The saturation field of the two-orbital Kanamori model on the square lattice with diagonal bonds

Spin-½ electrons move on an infinite two-dimensional lattice. Each site i also has a second orbital, labelled i′. The bond vectors, in the lattice basis, are of two types:
  α (sides): (1,0), (0,1), with t = 1, t′ = 0.5
  β (diagonals): (1,1), (1,−1), with t = −0.3, t′ = −0.15
Each site has eight bonds.

  H = Σ_bonds [−t T_ij − t′ T_i′j′] + Σ_sites [U d_i + U₂ d_i′ + U′ n_i n_i′ − J_H(2 S_i·S_i′ + (1/2) n_i n_i′ − P_ii′)],

with T_ij = Σ_σ (c†_iσ c_jσ + h.c.), n_i = n_i↑ + n_i↓, d_i = n_i↑ n_i↓, S_i the spin at i and P_ij = c†_i↑ c†_i↓ c_j↓ c_j↑ + h.c. Here U = 2, U₂ = 2, U′ = 1 and J_H = 0.5. There are n = 2 electrons per site. A field adds −ω times the total Sᶻ. What is the least ω = ω_c at which the state with all spins up is a ground state?

Bounds are rounded outwards (lower ones down, upper ones up), and Lanczos's values of Δ up. Percentages come from the printed bounds.

A lower bound on ω_c. The polarized state cannot hop, and is an eigenstate of H with energy 0.5 per site. If one flipped spin changes H by Δ, a dilute gas of them wins for ω < −Δ. Apply S⁻_i, summed over the cells R with phase exp(ik·R) at k = (π, π). Lanczos's recursion from this state has the diagonal elements 0.5, 321/130, ≈2.5429, ≈2.4671, ≈2.5094 and squared couplings 16.25, 83716/4225, ≈15.244, ≈17.280. Numbers marked ≈ are rounded from exact fractions, which the later steps use. Two vectors give Δ = 193/130 − √(4096/4225 + 16.25) ≤ −2.6650, and further ones −4.0757, −4.6344 and −4.9383.
A larger basis has every configuration, up to translation, that H reaches in a few steps from a flip within one site. With 100 of them, the lowest Δ is about 0.000 at k = (0, 0), −1.691 at (0, π/2), −3.129 at (0, π), −1.714 at (π/3, π/3), −4.019 at (2π/3, 2π/3), −4.053 at (π, π/2) and −4.743 at (π, π). At k = (π, π) the proved bounds are:
steps | configurations | ω_c is at least
1 | 36 | 3.8094
2 | 100 | 4.7425
3 | 196 | 5.0792
4 | 324 | 5.2352
6 | 676 | 5.3698
7 | 900 | 5.4021
The flip can also fall apart. A hole at k = (π, π) changes H by at most −5.7000, and a distant down electron at k = (0, 0) by at most 0.2000, so ω_c ≥ 5.5, which is better.

An upper bound. Spread the terms of one cell of H − ωSᶻ − μ Σ (n_i + n_i′) over equivalent places in a cluster operator h, or in several (I, II, …). The whole is then a positive sum of symmetric copies of these, so if all spins up is lowest in each, it is an exact ground state. The table has the least ω for which this was proved, with each type of term's total shared equally and with the shares optimized. In equal sharing, each of several clusters counts once for every symmetric copy that it has per cell. Sites are named by position, so 10 is the site at (1,0).
row | sites | bonds | equal weights | optimized | excess over 5.5 | seconds
(a) | 00 01; 01 10 | 1α; 1β | 14.543 | 8.968 | 63% | 0.3
(b) | 00 01 10 | 2α 1β | 6.990 | 6.335 | 15% | 0.7
(c) | 00 01 10 11 | 4α 2β | 6.102 | 6.102 | 11% | 8

Row (a), with sites numbered from 1 as listed, has bonds α 12 in I and β 12 in II. At ω = 8.97 and μ = 2.119, take
  h on I = −2 T_12 − T_1′2′ + 0.258(P_11′ + P_22′)/2 − 0.649(S_1·S_1′ + S_2·S_2′)/2 + 1.543(d_1 + d_2)/2 + 2.299(d_1′ + d_2′)/2 + 0.185(n_1 n_1′ + n_2 n_2′)/2 − 1.229(n_1 + n_2)/2 − 1.102(n_1′ + n_2′)/2 − 6.955(Sᶻ_1 + Sᶻ_2)/2 − 6.119(Sᶻ_1′ + Sᶻ_2′)/2.
  h on II = 0.6 T_12 + 0.3 T_1′2′ + 0.242(P_11′ + P_22′)/2 − 0.351(S_1·S_1′ + S_2·S_2′)/2 + 0.457(d_1 + d_2)/2 − 0.299(d_1′ + d_2′)/2 + 0.565(n_1 n_1′ + n_2 n_2′)/2 − 0.89(n_1 + n_2)/2 − 1.017(n_1′ + n_2′)/2 − 2.015(Sᶻ_1 + Sᶻ_2)/2 − 2.851(Sᶻ_1′ + Sᶻ_2′)/2.
All spins up has −8.84525 and −3.86275. With Sᶻ lower by ½, 1, 3/2, … the lowest levels exceed that by about 0.07, 0.0007, 0.99, 1.55, 4.05, 6.12, 9.67, 13.07 on I; 0.01, 0.0007, 0.02, 0.67, 1.44, 2.43, 3.52, 4.87 on II. So ω_c ≤ 8.97. The table's 8.968 has a separate certificate, not shown, with less rounded coefficients.

Row (b) has bonds α 12 13, β 23. At ω = 6.34 and μ = 2.593, take
  h = −2(T_12 + T_13)/2 − (T_1′2′ + T_1′3′)/2 + 0.6 T_23 + 0.3 T_2′3′ + 0.167 P_11′ + 0.333(P_22′ + P_33′)/2 − 0.548 S_1·S_1′ − 0.452(S_2·S_2′ + S_3·S_3′)/2 + 1.196 d_1 + 0.804(d_2 + d_3)/2 + 1.637 d_1′ + 0.363(d_2′ + d_3′)/2 + 0.108 n_1 n_1′ + 0.642(n_2 n_2′ + n_3 n_3′)/2 − 0.77 n_1 − 1.823(n_2 + n_3)/2 − 1.1 n_1′ − 1.493(n_2′ + n_3′)/2 − 2.825 Sᶻ_1 − 3.515(Sᶻ_2 + Sᶻ_3)/2 − 3.341 Sᶻ_1′ − 2.999(Sᶻ_2′ + Sᶻ_3′)/2.
All spins up has −11.026. The levels exceed that by about 0.02, 0.002, 0.02, 0.35, 0.75, 1.31, 2.48, 4.18, 6.38, 8.08, 10.54, 12.68. So ω_c ≤ 6.34. The table's 6.335 has a separate certificate.

Row (c) has bonds α 12 13 24 34, β 14 23. At ω = 6.11 and μ = 3.241, take
  h = −2(T_12 + T_13 + T_24 + T_34)/4 − (T_1′2′ + T_1′3′ + T_2′4′ + T_3′4′)/4 + 0.6(T_14 + T_23)/2 + 0.3(T_1′4′ + T_2′3′)/2 + 0.5(P_11′ + P_22′ + P_33′ + P_44′)/4 − (S_1·S_1′ + S_2·S_2′ + S_3·S_3′ + S_4·S_4′)/4 + 2(d_1 + d_2 + d_3 + d_4)/4 + 2(d_1′ + d_2′ + d_3′ + d_4′)/4 + 0.75(n_1 n_1′ + n_2 n_2′ + n_3 n_3′ + n_4 n_4′)/4 − 3.241(n_1 + n_2 + n_3 + n_4)/4 − 3.241(n_1′ + n_2′ + n_3′ + n_4′)/4 − 6.11(Sᶻ_1 + Sᶻ_2 + Sᶻ_3 + Sᶻ_4)/4 − 6.11(Sᶻ_1′ + Sᶻ_2′ + Sᶻ_3′ + Sᶻ_4′)/4.
All spins up has −12.092. The levels exceed that by about 0.004, 0.002, 0.27, 0.56, 0.94, 1.41, 1.87, 2.36, 3.40, 4.47, 5.53, 6.67, 7.91, 9.17, 10.70, 12.22. So ω_c ≤ 6.11. The table's 6.102 has a separate certificate.

Result: 5.5 ≤ ω_c ≤ 6.102. So no larger complex can lie more than 0.602 per flip below the best of the trial states. The upper bound comes from the separate certificate for row (c).